The Hartree–Fock weight in phenothiazine, from energy moments

Phenothiazine, C₁₂H₉NS, has the SMILES c1ccc2c(c1)Nc1ccccc1S2, whose order numbers its heavy atoms. It is held planar, with these (y, z) in Å and their images under y → −y: C1 (3.67, −0.70), C2 (3.80, 0.69), C3 (2.65, 1.48), C4 (1.37, 0.91), C5 (1.25, −0.49), C6 (2.40, −1.28), N7 (0, −1.11), S14 (0, 1.99). Hydrogens lie on the outer bisectors, with C–H = 1.09 Å and N–H = 1.01 Å. Ĥ is the Coulomb Hamiltonian of 14 of its 16 valence π electrons (90 electrons in all are frozen) in 10 orbitals: π₂² π₃² π₄² π₅² π₆² π₇² π₈² of Hartree–Fock (RHF) in 6-31G, and the lowest 3 of the 6 virtual π combinations closest to the STO-3G space. Its rounded integrals define a finite-basis problem, not the continuum one. Energies are in mEh, with totals counted from E(RHF) = −911.394 Eh. The Fock levels are π₂ −517 (10% each on C13 and C4), π₃ −477 (32% on N7), π₄ −431 (32% on S14), π₅ −354 (16% each on C13 and C4), π₆ −350 (17% each on C11 and C2), π₇ −309 (15% each on C6 and C9), π₈ −249 (24% on S14), π₉ 200, π₁₀ 218 (17% each on C12 and C3) and π₁₁ 227 (14% each on C12 and C3). Percentages are uncertified weights of orbitals on atoms and, below, of vectors in excitations i → a of the RHF determinant (only the largest are listed).

ψ is the lowest of 2500 ¹A₁ states (in C₂v), with energy E₀. Bound w = |⟨Φ|ψ⟩|², for the RHF determinant Φ, from its Lanczos coefficients a_k (diagonal) and b_k, which encode its energy moments, and a sharp floor under the second level. Bounds are rounded outwards. Widths are taken from the printed bounds; other table entries, intermediate steps and diagnostics use unrounded values.

As exceptions, (V/D)², the share of the variance and the share of the slack come from the printed numbers.

The second ¹A₁ level (64% π₈ → π₁₁), rounded down, is β = 251. A verified Cholesky factorization of Ĥ − β plus a rank-one term proves that only ψ lies below it (this step needs the whole matrix, and is not timed below). So w is Φ's whole weight below 251. These are the heaviest excitations in ψ, each with the norm V and mean energy D of its part of ĤΦ, and the first-order weight (V/D)² (all uncertified):
excitation | coupling V | energy D | (V/D)² | weight in ψ
π₅ π₇ → π₁₀ π₁₁ | 55 | 902 | 0.0037 | 0.0068
π₅ π₈ → π₉ π₁₁ | 46 | 723 | 0.0040 | 0.0047
π₆ π₇ → π₁₀ π₁₁ | 44 | 894 | 0.0024 | 0.0036
π₅ π₆ → π₉ π₁₀ | 53 | 860 | 0.0038 | 0.0033
π₇ π₈ → π₉ π₁₀ | 36 | 659 | 0.0030 | 0.0032

Their V² make up 29% of the variance, b₁² = 194.96². With a₁ = 0, Cantelli's inequality gives w ≥ 251²/(251² + 194.96²) ≈ 0.623. Next, a₂ = 861.04, so the Ritz values are 430.52 ∓ √(430.52² + 194.96²) = −42.09 and 903.13. As E₀ is below the first, averaging (Ĥ − 903.13)² in Φ gives w ≤ (194.96² + 903.13²)/945.22² ≈ 0.956 (Gauss). For the other side, the pivots of the Lanczos matrix minus β start from d₁ = −251, with d₂ = 861.04 − 251 + 194.96²/251 = 761.5. Closing the chain with a* = β + b₂²/d₂ = 251 + 328.11²/761.5 = 392.4 makes β an eigenvalue, with the levels −56.1, 251 and 1058.6 (Gauss–Radau) and the lowest eigenvector (1, −0.2879, 0.2106). No spectrum with these moments has less weight below β (Chebyshev–Markov–Stieltjes), so w ≥ 1/(1 + 0.2879² + 0.2106²) ≈ 0.887.

Repeating this for 7 steps (14 ms to find a_k and b_k), the lowest levels also enclose E₀ (Lehmann, Ritz). The last column uses the uncertified w = 0.94105:
k | a_k | b_k | d_k | a* | E₀ ≥ | E₀ ≤ | w ≥ | w ≤ | width/(1 − w)
1 | 0 | 195 | −251 | 100 | −151.5 | 0 | 0.623 | 1 | 6.4
2 | 861 | 328 | 761 | 392 | −56.2 | −42.0 | 0.887 | 0.956 | 1.2
3 | 1335 | 540 | 943 | 560 | −48.2 | −45.8 | 0.930 | 0.945 | 0.25
4 | 1529 | 622 | 968 | 650 | −46.94 | −46.49 | 0.9382 | 0.9420 | 0.064
5 | 1963 | 745 | 1312 | 674 | −46.684 | −46.597 | 0.94047 | 0.94130 | 0.014
6 | 1781 | 799 | 1107 | 828 | −46.642 | −46.620 | 0.94089 | 0.94114 | 0.0042
7 | 2035 | 877 | 1207 | 889 | −46.6319 | −46.6261 | 0.941006 | 0.941079 | 0.0012

At k = 3, 74% of the slack is in the lower bound, whose spectrum puts 0.026 at 251. The true second level has 1.6×10⁻⁵, and the heaviest excited levels have 0.0037 at 452 (29% π₂ → π₉), 0.0089 at 562 (20% π₇ π₈ → π₉ π₁₀) and 0.0030 at 665 (13% π₆ π₈ → π₉ π₁₁), uncertified. Lowering β to 102 or 13 would leave w ≥ 0.899 or 0.749. Knowing E₀ = −46.63 would give Eckart's w ≥ 251/297.63 ≈ 0.843, and Gordon's w ≤ 1/(1 + (46.63/194.96)²) ≈ 0.946, and then [0.9321, 0.9419] at k = 2, [0.9395, 0.9412] at k = 3 and [0.94078, 0.94109] at k = 4.